Weighted clusters for the spin-1/2 Heisenberg model on a 1/9-depleted triangular lattice, J = (−0.3, 1, 0.6)

Spins 1/2 sit on an infinite triangular lattice with 1/9 of its sites removed. Its 2D cell has eight sites (A1, A2, B1 to B6), and B2(1,0) is B2 shifted by (1,0) cells. Each cell's 21 bonds form three symmetry classes:
class 1, J₁ = −0.3: B1–B2(1,0), B1–B4, B2–B6, B3–B5, B3–B6(0,1), B4–B5(1,−1) (making hexagons)
class 2, J₂ = 1: A1–B1, A1–B2, A1–B3, A1–B4, A1–B5, A1–B6, A2–B1, A2–B2(1,0), A2–B3, A2–B4(0,1), A2–B5(1,0), A2–B6(0,1) (making a connected net)
class 3, J₃ = 0.6: B1–B3, B2–B5, B4–B6 (making dimers)
H = Σ J Sᵢ·Sⱼ counts each bond once, with ħ = 1. Bound the ground-state energy per site, e.

Bounds are rounded outwards (lower ones down, upper ones up), and a tiny safety margin can shift even round values. Unless stated otherwise, gaps and percentages come from the printed numbers.

Let c₁, c₂, c₃ be the means of ⟨S·S⟩ over each class. Then e = −0.225 c₁ + 1.5 c₂ + 0.225 c₃. Adding angular momenta shows −c₁ ≥ −1/4 on a bond, 6c₂ ≥ −2 on a six-arm star (A1, B1, B2, B3, B4, B5, B6) and 2c₂ + c₃ ≥ −3/4 on a triangle (A2, B1, B3). Multiplying by 0.225, 0.175 and 0.225 and summing gives e ≥ −0.5750.

Any state bounds e from above. These repeat a unit along the given cell vectors, perhaps with commuting or disjoint gates on top, so that interval arithmetic can evaluate them on the infinite lattice.
optimized unit | repeated by | e ≤
eight unentangled spins | (1,0) (0,1) | −0.375 + 10⁻⁶
eight spins with 21 commuting gates exp(−iθSᶻSᶻ), one a bond, in local axes | (1,0) (0,1) | −0.4761
one 16-site cluster | (1,0) (1,−2) | −0.4568
one 16-site and one 8-site cluster joined by four 4-site gates | (1,1) (1,−2) | −0.4810

For Anderson's cluster bound, spread one cell's total couplings, −1.8 for c₁, 12 for c₂ and 1.8 for c₃, over the matching terms in a cluster, to make an operator W. Averaged over its symmetry copies, ⟨W⟩ = 8e in the ground state, so e ≥ λ/8 for its lowest eigenvalue λ. The weights can be tuned, and other terms added with weights that cancel over equivalent places, since neither changes that average. These are six of 50 clusters tried with tuned weights, each the best trade-off of bound and simplicity in its size range, except V, picked as a weaker contrast:
I, A1 with five of its six neighbours: A1, B4, B6, B1, B2, B3
II, a class-2 bond with six of its seven neighbours: A1, B1, B4, B3, B6, B5, B2, B2(1,0)
III, a triangle with four of its seven neighbours and four further sites: A2, B1, B3, B2(1,0), B6(0,1), B4(0,1), B5(1,0), A1(1,0), A1(0,1), B2(0,1), B6(1,0)
IV, a class-3 bond with its six neighbours and four further sites: B1, B3, A1, A2, B4, B5, B2(1,0), B6(0,1), B2, B6, B4(0,1), B5(1,0)
V, A1 with its six neighbours and six further sites: A1, B1, B2, B3, B4, B5, B6, B1(−1,0), B2(1,0), B3(0,−1), B6(0,1), B4(−1,1), B5(1,−1)
VI, a class-3 bond with its six neighbours and eight further sites: B1, B3, A1, A2, B4, B5, B2(1,0), B6(0,1), B2, B6, B4(0,1), B5(1,0), B1(−1,0), B1(0,1), B3(1,0), B3(0,−1)

The table has certified lower bounds on e, with the number of free weights in brackets. The gap is from a row's best bound to the best trial state's energy, relative to that energy's magnitude, 0.4810.
cluster | sites | bonds by class | equal weights | tuned weights | added pair terms | added four-site terms | gap | seconds
I | 6 | 2+5+2 | −0.5251 | −0.5251 (6) | −0.5251 (10) | −0.5251 (33) | 9.2% | 0.1
II | 8 | 4+6+3 | −0.4994 | −0.4964 (10) | −0.4945 (18) | −0.4945 (102) | 2.8% | 0.3
III | 11 | 5+12+3 | −0.5445 | −0.4958 (8) | −0.4922 (15) | −0.4920 (126) | 2.3% | 40
IV | 12 | 6+12+5 | −0.4953 | −0.4929 (4) | −0.4906 (7) | −0.4904 (42) | 2.0% | 1
V | 13 | 9+6+3 | −0.4983 | −0.4958 (1) | −0.4929 (3) | −0.4928 (13) | 2.5% | 2
VI | 16 | 10+12+5 | −0.4947 | −0.4927 (5) | −0.4901 (14) | not run | 1.9% | 24
On VI, tuned weights close 15% of the gap from −0.4947 and added pair terms 19%. The 12 sites of IV beat the 13 of V by 0.0024.

Number the sites of IV from 1 to 12. Each row's terms share its weight evenly.
for | terms | equal weight | mean in a ground state of that W | tuned weight
c₁ | 1–5, 1–7, 2–6, 2–8 | −1.2 | 0.242 | −2.65
c₁ | 9–10, 11–12 | −0.6 | 0.250 | 0.85
c₂ | 1–3, 1–4, 2–3, 2–4 | 4 | −0.313 | 4.59
c₂ | 3–5, 3–6, 4–7, 4–8 | 4 | −0.340 | 3.65
c₂ | 3–9, 3–10, 4–11, 4–12 | 4 | −0.340 | 3.76
c₃ | 1–2 | 0.36 | 0.250 | 1.5
c₃ | 5–10, 6–9, 7–12, 8–11 | 1.44 | 0.250 | 0.3
Equal weights let c₂ be −0.340 on 3–9 but −0.313 on the equivalent 1–3. Tuning gives these two terms the weights 0.94 and 1.1, and both means become −0.329 in a mixture of the tuned W's lowest states. For total Sᶻ = 2, 3, 4, 5, 6, W's lowest levels are −3.9429, −3.9429, −3.9429, −0.7278, 3.0000, and no other sector goes below the least of them. With these rounded weights, interval Cholesky factorization proves W ≥ −3.9429, so e ≥ −0.4929.

That optimum still tells apart operators that the lattice makes equivalent. Added terms equalize the sets (a) and (b) in turn.
set | added terms | mean just before its turn | weight
(a) | S·S on 1–6, 1–8, 2–5, 2–7 | 0.239 | −0.98
(a) | S·S on 1–10, 1–12, 2–9, 2–11 | 0.234 | −0.51
(a) | S·S on 5–9, 6–10, 7–11, 8–12 | 0.249 | 1.49
(b) | S·S on 1–9, 1–11, 2–10, 2–12 | 0.235 | −0.93
(b) | S·S on 5–6, 7–8 | 0.246 | 0.93
The seven earlier weights are now −2.33, 0.53, 4.66, 3.66, 3.68, 0.43, 1.37. With this rounding, W ≥ −3.9244, so e ≥ −0.4906, a gain of 0.0023. With unrounded weights, the two steps bring 80% and 20% of the gain.

The best lower bound is the table's entry for VI with added pair terms, whose certificate isn't printed. So −0.4901 ≤ e ≤ −0.4810, which is 0.1060 to 0.1151 below the unentangled state's −0.375. Diagonalizing 16 sites with periods (1,0) (1,−2) gives an uncertified −0.4904, which the lower bound rules out for the infinite lattice.
uncertified mean | optimum of cluster VI | best trial state | difference × coefficient in e
c₁ | 0.2385 | 0.2316 | 0.0016
c₂ | −0.3284 | −0.3233 | 0.0077
c₃ | 0.2500 | 0.2487 | −0.0003
The last column adds up to 0.0090, which differs from cluster VI's gap of 0.0091 owing to rounding.

Retuning cluster IV, without added terms, at other values of J₃ gives these bounds, beside its uncertified means:
J₃ | e ≥ | c₁ | c₂ | c₃
0 | −0.5488 | 0.24 | −0.33 | 0.25
0.2 | −0.5301 | 0.24 | −0.33 | 0.25
0.4 | −0.5115 | 0.24 | −0.33 | 0.25
0.8 | −0.4745 | 0.24 | −0.33 | 0.24
1 | −0.4563 | 0.24 | −0.33 | 0.24
1.4 | −0.4832 | 0.11 | −0.17 | −0.40
Used as a trial state at another J₃, the original ground state has energy e + (0.375 c₃)(J₃ − 0.6), which can't be below that row's bound. Since e ≤ −0.4810, J₃ = 1 gives c₃ ≥ (−0.4563 + 0.4810)/0.15 ≥ 0.164.